A nuclear rotor with two frozen quasiparticles at spin 21: bounds from sums of squares

A rigid core with rotational constants a_k = 3, 6, 1 carries a fixed angular momentum j = (9/2, 0, 9/2). Its energy is Σ a_k (S_k − j_k)², less the constant 81. On the 43 states of S = 21, with [S_x, S_y] = iS_z,
H = 3 S_x² + 6 S_y² + S_z² − 27 S_x − 9 S_z.
Bound the lowest eigenvalue E.

Bounds are rounded outwards (lower ones down, upper ones up). Gaps and percentages come from the printed numbers, unless stated otherwise.

A coherent state along the unit vector n has ⟨S_x²⟩ = 430.5 n_x² + 10.5, so ⟨H⟩ = 1291.5 n_x² + 2583 n_y² + 430.5 n_z² − 567 n_x − 189 n_z + 105. At n = (0.3, 0, √0.91), E ≤ 262.60. At the unrounded minimum the curvatures of ⟨H⟩/S are 84.268 and 214.42, so harmonic fluctuations would lower its 262.574 by (√214.42 − √84.268)²/4, to 255.112 (uncertified). With m the projection on the unrounded best n, the states m = 20 and 19 lie 149 and 292 above m = 21, and |⟨21|H|19⟩| ≈ 46.6. Mixing m ≥ 19 gives E ≤ 255.327, m ≥ 17 gives E ≤ 254.776 and m ≥ 13 gives E ≤ 254.726.

Berezin–Lieb. H is an integral over coherent-state projectors, which resolve the identity, of a function found by S_x → 22 n_x and S_x² → 22·22.5 n_x² − 11. So E is at least that function's minimum on the sphere. The function is 1485 n_x² + 2970 n_y² + 495 n_z² − 594 n_x − 198 n_z − 110. Adding −391.05 (n² − 1) and completing squares, E ≥ −110 + 391.05 − 297²/1093.95 − 99²/103.95 ≥ 106.13.

Real squares. Adding −0.78 times the Casimir S_x² + S_y² + S_z² = 462 gives H − 360.36 = 2.22 S_x² + 5.22 S_y² + 0.22 S_z² − 27 S_x − 9 S_z. Completing each square, E ≥ 360.36 − 13.5²/2.22 − 4.5²/0.22 ≥ 186.21. Equality would need the sharp values S_x ≈ 6.08, S_y = 0 and S_z ≈ 20.5, against ΔS_x ΔS_y ≥ |⟨S_z⟩|/2 ≈ 10.25.

Complex squares are positive too, and bring in the commutators:
A = 2.143 S_x + 3.309 iS_y − 13.4655, A†A = 4.592449 S_x² + 10.949481 S_y² − 57.713133 S_x − 7.091187 S_z + 181.31969025,
B = 0.143 S_z − 0.069 iS_y − 2.8455, B†B = 0.004761 S_y² + 0.020449 S_z² − 0.009867 S_x − 0.813813 S_z + 8.09687025.
With −0.857 times the Casimir,
H − 395.934 = 2.143 S_x² + 5.143 S_y² + 0.143 S_z² − 27 S_x − 9 S_z = A†A/2.143 + B†B/0.143 + r S_y² − 13.4655²/2.143 − 2.8455²/0.143,
where r = 5.143 − 3.309²/2.143 − 0.069²/0.143 ≈ 0.00029 > 0. So E ≥ 395.934 − 13.4655²/2.143 − 2.8455²/0.143 ≥ 254.702.

Diagonalization gives E ≤ 254.72524, which is about 7.85 below the best coherent state's 262.574. Gaps are shares of that 7.85. The ground state's unrounded moments give ⟨A†A/2.143⟩ ≈ 0.00023, ⟨B†B/0.143⟩ ≈ 0.021 and ⟨r S_y²⟩ ≈ 0.0019. The harmonic estimate is too high by 4.9%. The best sums of squares of polynomials of degree d in the spin give these bounds, beside the (uncertified) moments of their dual solutions. Each row has its own certificate, which isn't printed, so d = 1 can beat the rounded squares above.
d | operators | E ≥ | gap | ⟨S_x²⟩ | ⟨S_y²⟩ | ⟨S_z²⟩ | ⟨S_x⟩ | ⟨S_z⟩ | time
1 | 4 | 254.70507 | 0.26% | 54.93 | 6.47 | 400.61 | 6.29 | 19.98 | 40 ms
2 | 9 | 254.72522 | 0.00025% | 54.90 | 6.48 | 400.63 | 6.28 | 19.97 | 80 ms
exact | – | 254.72523 | – | 54.90 | 6.48 | 400.63 | 6.28 | 19.97 | –

For other spins, with the linear terms multiplied by S/21, the energy, that scale and each method's gap are below. The row S = 21 uses the figures above, and the others unrounded ones.
S | E ≤ | scale | Berezin–Lieb | real squares | d = 1 | d = 2
5 | 29.56 | 2.12 | 1783% | 754% | 219% | 1.4%
21/2 | 84.75 | 4.06 | 1871% | 839% | 0.26% | ≤0.01%
21 | 254.73 | 7.85 | 1893% | 873% | 0.26% | 0.00025%
42 | 849.47 | 15.5 | 1902% | 889% | 0.16% | ≤0.01%
84 | 3058.15 | 30.7 | 1905% | 897% | 0.086% | ≤0.01%